Charge transfer with four strictly correlated electrons on 7 sites of a square lattice

A finite lattice model has four electrons, at most one per site. The sites are A (2,0), B (1,1), C (2,1), D (0,2), E (1,2), F (2,2), G (2,3):

      A
    B C
  D E F
      G

The softened Coulomb pair energy 120/√(r² + 2) is rounded to w = 69, 60, 49, 45, 38, 36 at squared distances r² = 1, 2, 4, 5, 8, 9. For 0 ≤ x ≤ 0.8 the mean occupations are ρ = A 0.2 + x, B 0.2 + x, C 0.5, D 0.4, E 0.7, F 1 − x, G 1 − x. A plan is a mixture of configurations (lists of occupied sites) with these means, and V(x) is the least mean repulsion of any plan.

The pair energies are
   B  C  D  E  F  G
A 60 69 38 45 49 36
B    69 60 69 60 45
C       45 60 69 49
D          69 49 45
E             69 60
F                69

Lower bounds. For a potential u on the sites, let c be the least of repulsion minus summed u over the 35 configurations. Averaging over a plan gives V(x) ≥ c + Σ u_i ρ_i(x), a line of slope u_A + u_B − u_F − u_G. Each u below is optimal at the stated x, and a configuration that attains c is in brackets.
1. At x = 0, u = (0, 44, 48, 33, 83, 81, 48) has c = 328 − 212 = 116 (AEFG) and Σuρ = 233.1 − 85x, so V ≥ 349.1 − 85x.
2. At x = 0.8, u = (28, 72, 57, 26, 57, 32, 0) has c = 341 − 183 = 158 (ABCD) and Σuρ = 130.8 + 68x, so V ≥ 288.8 + 68x.
3. Lines 1 and 2 cross at x ≈ 0.39, where u = (0, 33, 40, 0, 40, 47, 7) has c = 352 − 120 = 232 (ABEF) and Σuρ = 108.6 − 21x, so V ≥ 340.6 − 21x.
4. Lines 1 and 3 cross at x ≈ 0.13, where u = (0, 44, 42, 11, 55, 62, 20) has c = 352 − 161 = 191 (ABEF) and Σuρ = 154.7 − 38x, so V ≥ 345.7 − 38x.
5. Lines 2 and 3 cross at x ≈ 0.58, where u = (22, 53, 57, 7, 44, 37, 0) has c = 372 − 176 = 196 (ABCE) and Σuρ = 114.1 + 38x, so V ≥ 310.1 + 38x.
6. Lines 1 and 4 cross at x ≈ 0.07, where u = (0, 44, 48, 20, 70, 68, 35) has c = 328 − 173 = 155 (AEFG) and Σuρ = 192.8 − 59x, so V ≥ 347.8 − 59x.
7. Lines 3 and 4 cross at x = 0.3, where u = (0, 33, 40, 0, 42, 49, 9) has c = 352 − 124 = 228 (ABEF) and Σuρ = 114 − 25x, so V ≥ 342 − 25x.
8. Lines 3 and 5 cross at x ≈ 0.52, where u = (9, 40, 44, 7, 44, 37, 0) has c = 352 − 130 = 222 (ABEF) and Σuρ = 102.4 + 12x, so V ≥ 324.4 + 12x.
9. Lines 2 and 5 cross at x = 0.71, where u = (23, 69, 57, 23, 59, 37, 0) has c = 372 − 208 = 164 (ABCE) and Σuρ = 134.4 + 55x, so V ≥ 298.4 + 55x.
10. Lines 4 and 7 cross at x ≈ 0.28, where u = (0, 42, 40, 9, 51, 58, 18) has c = 352 − 151 = 201 (ABEF) and Σuρ = 143.7 − 34x, so V ≥ 344.7 − 34x.
11. Lines 3 and 8 cross at x ≈ 0.49, where u = (0, 33, 39, 0, 39, 45, 6) has c = 352 − 117 = 235 (ABEF) and Σuρ = 104.4 − 18x, so V ≥ 339.4 − 18x.
12. Lines 5 and 9 cross at x ≈ 0.69, where u = (23, 54, 57, 8, 44, 37, 0) has c = 372 − 178 = 194 (ABCE) and Σuρ = 114.9 + 40x, so V ≥ 308.9 + 40x.
13. Lines 2 and 9 cross at x ≈ 0.74, where u = (26, 72, 57, 26, 59, 34, 0) has c = 372 − 214 = 158 (ABCE) and Σuρ = 133.8 + 64x, so V ≥ 291.8 + 64x.

Upper bounds. At both ends, and wherever the highest line changes, a plan attains it:
x = 0: 0.3 CDFG + 0.2 AEFG + 0.2 BEFG + 0.2 CEFG + 0.1 DEFG costs 0.3·326 + 0.2·328 + 0.2·372 + 0.2·376 + 0.1·361 = 349.1.
Lines 1 and 6, x = 1.3/26 = 0.05: 0.3 CDFG + 0.25 AEFG + 0.25 BEFG + 0.1 CEFG + 0.05 CDEF + 0.05 CDEG costs 0.3·326 + 0.25·328 + 0.25·372 + 0.1·376 + 0.05·361 + 0.05·328 = 344.85.
Lines 6 and 4, x = 2.1/21 = 0.1: 0.3 AEFG + 0.3 CDFG + 0.2 BEFG + 0.1 BCEG + 0.1 CDEF costs 0.3·328 + 0.3·326 + 0.2·372 + 0.1·352 + 0.1·361 = 341.9.
Lines 4 and 10, x = 1/4 = 0.25: 0.25 BCEG + 0.25 CDFG + 0.2 AEFG + 0.15 ABEF + 0.1 ADEF + 0.05 BDFG costs 0.25·352 + 0.25·326 + 0.2·328 + 0.15·352 + 0.1·319 + 0.05·328 = 336.2.
Lines 10 and 7, x = 2.7/9 = 0.3: 0.3 BCEG + 0.2 ADEF + 0.2 CDFG + 0.1 ABEF + 0.1 ABFG + 0.1 AEFG costs 0.3·352 + 0.2·319 + 0.2·326 + 0.1·352 + 0.1·319 + 0.1·328 = 334.5.
Lines 7 and 3, x = 1.4/4 = 0.35: 0.3 BCEG + 0.25 ADEF + 0.15 ABFG + 0.15 CDFG + 0.1 ABEF + 0.05 ACEG costs 0.3·352 + 0.25·319 + 0.15·319 + 0.15·326 + 0.1·352 + 0.05·319 = 333.25.
Lines 3 and 11, x = 1.2/3 = 0.4: 0.4 BCEG + 0.3 ADEF + 0.2 ABFG + 0.1 ACDF costs 0.4·352 + 0.3·319 + 0.2·319 + 0.1·319 = 332.2.
Lines 11 and 8, x = 15/30 = 0.5: 0.4 ABEF + 0.3 BCDG + 0.2 ACEG + 0.1 ADEF costs 0.4·352 + 0.3·313 + 0.2·319 + 0.1·319 = 330.4.
Lines 8 and 5, x = 14.3/26 = 0.55: 0.45 ABEF + 0.25 BCDG + 0.1 ACDE + 0.1 ACEG + 0.05 ABEG + 0.05 ACDG costs 0.45·352 + 0.25·313 + 0.1·326 + 0.1·319 + 0.05·315 + 0.05·282 = 331.
Lines 5 and 12, x = 1.2/2 = 0.6: 0.4 ABEF + 0.2 BCDG + 0.1 ABCE + 0.1 ABEG + 0.1 ACDE + 0.1 ACDG costs 0.4·352 + 0.2·313 + 0.1·372 + 0.1·315 + 0.1·326 + 0.1·282 = 332.9.
Lines 12 and 9, x = 10.5/15 = 0.7: 0.3 ABCE + 0.2 ABDF + 0.2 ABEG + 0.1 ABEF + 0.1 ACDE + 0.1 BCDG costs 0.3·372 + 0.2·316 + 0.2·315 + 0.1·352 + 0.1·326 + 0.1·313 = 336.9.
Lines 9 and 13, x = 6.6/9 = 11/15: 11/30 ABCE + 4/15 ABDF + 7/30 ABEG + 1/15 ACDE + 1/30 BCDE + 1/30 BCDG costs (11/30)·372 + (4/15)·316 + (7/30)·315 + (1/15)·326 + (1/30)·372 + (1/30)·313 = 5081/15.
Lines 13 and 2, x = 3/4 = 0.75: 0.4 ABCE + 0.25 ABDF + 0.2 ABEG + 0.05 ABDE + 0.05 ACDE + 0.05 BCDG costs 0.4·372 + 0.25·316 + 0.2·315 + 0.05·341 + 0.05·326 + 0.05·313 = 339.8.
x = 0.8: 0.5 ABCE + 0.2 ABDF + 0.1 ABDE + 0.1 ABDG + 0.1 ABEG costs 0.5·372 + 0.2·316 + 0.1·341 + 0.1·284 + 0.1·315 = 343.2.
Mixing neighbouring plans attains it in between, so V is exact throughout. Its greatest sag below its end-to-end chord is 15.01, and relative to that the largest gap was 111% with 2 lines, 26% with 3 or 4, 5.7% with 5 to 7, 2.5% with 8, 1.8% with 9 or 10, 1.2% with 11 and 0.31% with 12.

At a kink two potentials are optimal, so their difference stops a combination of counts n from fluctuating:
x | slope | in every optimal plan
0.05 | −85 → −59 | n(ABC) = 1
0.1 | −59 → −38 | 5n(AB) + 3n(CF) + 2n(D) = 8, and also n(ABD) = 1
0.25 | −38 → −34 | n(A) − n(EF) = −1
0.3 | −34 → −25 | n(AC) = 1
0.35 | −25 → −21 | n(EFG) = 2
0.4 | −21 → −18 | n(ABD) − n(F) = 1
0.5 | −18 → 12 | 4n(A) + 2n(BD) − 11n(G) − 13n(F) = −7, and also n(FG) = 1
0.55 | 12 → 38 | n(ABC) = 2
0.6 | 38 → 40 | n(ABD) = 2
0.7 | 40 → 55 | n(BDE) = 2
11/15 | 55 → 64 | n(ABD) − n(F) = 2
0.75 | 64 → 68 | n(A) − n(EF) = 0
For any bias b between −18 and 12, V(x) − bx is least at x = 0.5.